Certifying the spin gap of a C₁₂H₁₂ non-Kekulé diradical with one hexagon in the Pariser–Parr–Pople model

The molecule is C₁₂H₁₂, with the SMILES [CH2]c1cccc([CH2])c1C=CC=C. Its 12 carbons, numbered in that order, have one π orbital each, and the 12 bonds are 1–2–…–7, 8–9–10–11–12, 2–8 and 6–8. The Hamiltonian is H = −t Σ hᵢⱼ + U Σ nᵢ↑nᵢ↓ + Σ Vᵢⱼ(nᵢ − 1)(nⱼ − 1), where hᵢⱼ = Σσ (c†ᵢσ cⱼσ + h.c.) hops along a bond. Here t = 2.4 eV and U = 8 eV. The geometry is idealized as flat, with bonds of 1.4 Å, regular rings, radial bonds from the rings and 120° angles in the chains; 6–8–9–10, 8–9–10–11 and 9–10–11–12 are trans. The last sum has each pair of atoms once. At r Å apart, Vᵢⱼ is the screened form U/(2√(1 + 0.6117r²)) rounded to 0.01 eV, which at the shortest distances gives 2.70 eV at 1.40 Å, 1.87 eV at 2.42 Å and 1.66 eV at 2.80 Å.

For 12 π electrons in this finite lattice model, E(S) is the lowest energy with total spin S. Which spin lies lowest, and by how much?

Bounds are rounded outwards (lower ones down, upper ones up). Gaps and ratios come from the rounded numbers.

The Hückel levels are ±5.5155, ±3.9957, ±3.3941, ±2.9271, ±1.6264 and 0 (twice) eV, so 12 free electrons leave an open shell, with two in the two orbitals at 0 eV. That level is spanned by |1⟩ − |3⟩ + |5⟩ − |7⟩ and 2|1⟩ − |3⟩ + |5⟩ − |8⟩ + |10⟩ − |12⟩. Atoms 1, 3, 5, 7, 8, 10 and 12 form one sublattice, against five in the other, so Ovchinnikov's rule suggests S = 1. The table has the first four of the seven possible spins.

S | multiplets | free electrons | E(S) ≤ (Lanczos vector)
0 | 226,512 | −34.92 | −21.726
1 | 382,239 | −34.92 | −22.201
2 | 196,625 | −31.66 | −20.055
3 | 44,044 | −25.81 | −16.294

The trial states suggest Δ = E(0) − E(1) ≈ 0.475 eV, but a positive lower bound on Δ needs a lower bound on E(0) above −22.201 eV. We minimize ⟨H⟩ over moments for which ⟨A†B⟩ is a positive semidefinite matrix, and verify the dual solution in interval arithmetic. The sector enters as ⟨A†Z⟩ = 0 for Z = Σnᵢ − 12 and the total Sᶻ − S and S⁺, which annihilate a multiplet's top state. Moments are averaged over particle–hole conjugation. Rung 0 draws A and B from 1, cᵢσ, nᵢ, nᵢ↑nᵢ↓, cᵢ↑cᵢ↓ and the spins Sᵢ, and each later rung adds a family, all together with adjoints, spin-rotated images and i ↔ j.

rung | added | moments | seconds | E(0) ≥ | E(1) ≥ | Δ ≥ | Δ ≤
0 | – | 311 and 552 | 0.5 | −34.918 | −34.918 | −12.717 | 13.192
1 | nᵢ↓cᵢ↑ on the 12 atoms | 408 and 750 | 0.8 | −25.265 | −24.628 | −3.064 | 2.902
2 | c†ᵢσ cⱼσ′ and cᵢσ cⱼσ′ on the 12 bonds | 879 and 1869 | 8.2 | −24.167 | −23.483 | −1.966 | 1.757
3 | Sᶻᵢcⱼ↑ + S⁻ᵢcⱼ↓ on the 12 bonds | 1221 and 2553 | 13 | −23.041 | −22.895 | −0.840 | 1.169
4 | nᵢcⱼ↑ on the 12 bonds | 1767 and 3660 | 32 | −22.943 | −22.770 | −0.742 | 1.044

No rung proves Δ > 0: the last leaves 1.217 eV between the bounds on E(0), which is 2.6 times the expected gap. The differences of each rung's two lower bounds, −0.637, −0.684, −0.146 and −0.173 eV from rung 1 on, are only estimates, and rungs 1, 2, 3 and 4 have the sign opposite to the trial states'.

Fixing Sᶻ = 0 alone could never prove this order, since the triplet has such a component too. At rung 2 the bound with no condition on the spin is −24.195 eV, against −24.167 eV for S = 0.

Some uncertified moments at rung 4, beside the trial states', are:

moment | S = 0, optimum | S = 0, trial | S = 1, optimum | S = 1, trial
⟨Sᶻ₁⟩ | 0.000 | 0.000 | 0.282 | 0.312
⟨Sᶻ₂⟩ | 0.000 | 0.000 | −0.050 | −0.083
⟨Sᶻ₃⟩ | 0.000 | 0.000 | 0.138 | 0.170
⟨Sᶻ₄⟩ | 0.000 | 0.000 | −0.037 | −0.078
⟨Sᶻ₅⟩ | 0.000 | 0.000 | 0.138 | 0.170
⟨Sᶻ₆⟩ | 0.000 | 0.000 | −0.050 | −0.084
⟨Sᶻ₇⟩ | 0.000 | 0.000 | 0.283 | 0.312
⟨Sᶻ₈⟩ | 0.000 | 0.000 | 0.114 | 0.157
⟨h₁₂⟩ | 1.169 | 0.845 | 1.145 | 1.169
⟨h₂₃⟩ | 1.006 | 1.133 | 1.018 | 0.985
⟨h₂₈⟩ | 0.913 | 1.047 | 0.915 | 0.914
⟨h₃₄⟩ | 1.226 | 1.242 | 1.218 | 1.230
⟨h₄₅⟩ | 1.226 | 1.220 | 1.218 | 1.228
⟨h₅₆⟩ | 1.007 | 1.154 | 1.019 | 0.987
⟨h₆₇⟩ | 1.168 | 0.839 | 1.144 | 1.168
⟨h₆₈⟩ | 0.912 | 1.029 | 0.914 | 0.911
electrons per orbital at −2.9271 | 1.909 | 1.909 | 1.904 | 1.901
electrons per orbital at −1.6264 | 1.798 | 1.744 | 1.763 | 1.795
electrons per orbital at 0.0000 | 1.000 | 1.000 | 1.000 | 1.000
electrons per orbital at 1.6264 | 0.202 | 0.257 | 0.237 | 0.205

For the plain Hubbard model on the same graph, in units of t, the first rungs give these lower bounds on Δ.

model | E(1) ≤ | E(0) ≤ | difference | rung 1 | rung 2 | rung 3
Hubbard, U = 1t | −11.936 | −11.839 | 0.097 | −0.362 | −0.360 | −0.129
Hubbard, U = 2t | −9.776 | −9.617 | 0.159 | −0.726 | −0.705 | −0.256
Hubbard, U = 4t | −6.720 | −6.508 | 0.212 | −1.212 | −1.129 | −0.420